A moment hierarchy for Fe₉Ni as a ring of 10

Sites 1…9 are Fe³⁺ (s = 5/2); site 10 is Ni²⁺ (s = 1). H = Σ J Sᵢ·Sⱼ over 10 bonds (model values, cm⁻¹):
J = 20 on 1–2, 2–3, 3–4, 4–5, 5–6, 6–7, 7–8, 8–9
J = 16 on 1–10, 9–10
It has 3.0×10⁷ states and 2 site symmetries. Enclose its ground-state energy E₀.

Bounds, including those in the coupled state's steps, are rounded outwards (lower ones down, upper ones up). Gaps and percentages come from the printed bounds.

Luttinger–Tisza. As a matrix, J + diag(μ) ⪰ 0 for μ = 27.7 on {1,9}, 40 on {2,3,7,8}, 40.1 on {4,5,6} and 67 on {10}. Then H + ½Σ μSᵢ² is a sum of squares, and E₀ ≥ −½Σ μ s(s+1) = −½(2×27.7×8.75 + 4×40×8.75 + 3×40.1×8.75 + 67×2) ≥ −1535.7. With s² instead, unentangled states have ⟨H⟩ ≥ −1082.6.

Or split H into solvable pieces and their symmetry images, and add up the minima. S(A) sums the spins on the sites A:
  20 S₂·S(1,3) ≥ −20×(5/2)×(5 + 1) = −300; likewise S₈·S(7,9)
  20 S₄·S(3,5) ≥ −20×(5/2)×(5 + 1) = −300; likewise S₆·S(5,7)
  16 S₁₀·S(1,9) ≥ −16×1×(5 + 1) = −96
So E₀ ≥ −2×300 − 2×300 − 96 = −1296. Luttinger–Tisza's optimum would make 20 S₂·S(1,3) ≈ −350, below its minimum.

From above, couple spins of sizes a and b to c (a ⊗ b → c), step by step. In a coupled state Sᵢ acts as gᵢS(A) (projection theorem), with g = 1 at first. Joining A to B adds the energy K times the product S(A)·S(B), where K = Σ J gᵢgⱼ over the bonds between them:
  Align S(1,3) to 5: g = 1/2.
  Align S(8,10) to 7/2: g = 2/7 for s = 1 and 5/7 for s = 5/2.
  S(1,3) with S₂, 5 ⊗ 5/2 → 5/2: product (8.75 − 30 − 8.75)/2 = −15, K = 2×20×(1/2) = 20, energy −300; g scales by (30 − 15)/8.75 = 12/7 and −5/7.
  S(1,2,3) with S₅, 5/2 ⊗ 5/2 → 5: product (30 − 8.75 − 8.75)/2 = 6.25, K = 0, energy 0; g scales by 1/2 and 1/2.
  S(1,2,3,5) with S₄, 5 ⊗ 5/2 → 5/2: product (8.75 − 30 − 8.75)/2 = −15, K = 20×(3/7) + 20×(1/2) = 130/7, energy −1950/7; g scales by (30 − 15)/8.75 = 12/7 and −5/7.
  S(1…5) with S₇, 5/2 ⊗ 5/2 → 5: product (30 − 8.75 − 8.75)/2 = 6.25, K = 0, energy 0; g scales by 1/2 and 1/2.
  S(1…5,7) with S₆, 5 ⊗ 5/2 → 5/2: product (8.75 − 30 − 8.75)/2 = −15, K = 20×(3/7) + 20×(1/2) = 130/7, energy −1950/7; g scales by (30 − 15)/8.75 = 12/7 and −5/7.
  S(1…7) with S₉, 5/2 ⊗ 5/2 → 5: product (30 − 8.75 − 8.75)/2 = 6.25, K = 0, energy 0; g scales by 1/2 and 1/2.
  S(1…7,9) with S(8,10), 5 ⊗ 7/2 → 3/2: product (3.75 − 30 − 15.75)/2 = −21, K = 16×(2/7)×(108/343) + 20×(3/7)×(5/7) + 20×(1/2)×(5/7) + 16×(2/7)×(1/2) > 16.9904, energy < −356.79.
So E₀ ≤ −300 − 2×1950/7 − 356.79 < −1213.9, with S = 3/2.

Matrix-product states of spin 3/2 keeping 10, 30 and 100 multiplets (2 s) certify E₀ ≤ −1254.4, −1255.45 and −1255.46. From below, minimize ⟨H⟩ over moments that obey ⟨O†O⟩ ≥ 0 for O in a growing span of operators, and two commutator conditions that any ground state meets. Quadratics are Sᵢ·Sⱼ, Sᵢ×Sⱼ and the symmetric traceless tensors SᵢᵃSⱼᵇ (also with i = j). Gaps are relative to the best trial energy, −1255.46:
  the identity and the 10 spins, which is Luttinger–Tisza with the best μ (25 moments, <0.1 s): E₀ ≥ −1533.9, gap 22%
  + quadratics on the 10 bonds (153 moments, <0.1 s): E₀ ≥ −1270.2, gap 1.2%
  + quadratics on 20 pairs within distance 2 (337 moments, 0.3 s): E₀ ≥ −1264.0, gap 0.68%
  + quadratics on all 45 pairs (560 moments, 1 s): E₀ ≥ −1259.5, gap 0.32%
  + ⟨[H, Sᵢ·Sⱼ×Sₖ]⟩ = 0 (560 moments, 1 s): E₀ ≥ −1259.0, gap 0.28%
  + ⟨[O†, [H, O]]⟩ ≥ 0 (560 moments, 4 s): E₀ ≥ −1258.2, gap 0.22%
  + Sᵢ(Sⱼ·Sₖ) and Sᵢ·Sⱼ×Sₖ on connected sites (1118 moments, 5 s): E₀ ≥ −1255.99, gap 0.042%
So −125.599 ≤ E₀/10 ≤ −125.546. Entanglement gains at least −1082.6 + 1255.46 = 172.86 cm⁻¹, and the enclosure's width, 0.53, is 0.31% of that.

The quadratics gain 274.4 in reaching −1259.5. That bound falls to −1275.9 (6% of the gain lost) without Sᵢ·Sⱼ, falls to −1432.2 (63% of the gain lost) without Sᵢ×Sⱼ and barely changes without the tensors.

Uncertified mean ⟨Sᵢ·Sⱼ⟩ in the last relaxation (trial state in brackets), for 19 of the 45 pairs:
  distance 1: −7.56 (−7.56) on 2 pairs like 1–2, −2.86 (−2.86) on 2 pairs like 1–10, −7.11 (−7.11) on 2 pairs like 2–3, −7.24 (−7.24) on 2 pairs like 3–4, −7.20 (−7.19) on 2 pairs like 4–5
  distance 2: 5.87 (5.88) on 2 pairs like 1–3, 5.20 (5.21) on 1–9
  distance 3: −5.55 (−5.57) on 2 pairs like 1–4
  distance 4: 5.10 (5.12) on 2 pairs like 1–5
  distance 5: −4.98 (−5.01) on 2 pairs like 1–6
The pieces' gap of 3.2% arises as the trial state's unrounded correlations give 20 S₂·S(1,3) ≈ −293.4 against −300, 20 S₄·S(3,5) ≈ −289 against −300 and 16 S₁₀·S(1,9) ≈ −91.4 against −96.

With ⟨H⟩ at most the trial energy, quadratics and commutators certify that in any ground state ⟨Sᵢ·Sⱼ⟩, averaged over the 2 pairs like 2–3, is in [−7.21, −6.95], below the unentangled limit −6.25. Likewise 3.3 ≤ S(S+1) ≤ 4.6, so the total spin is 3/2. As no loop is frustrated, Lieb–Mattis agrees.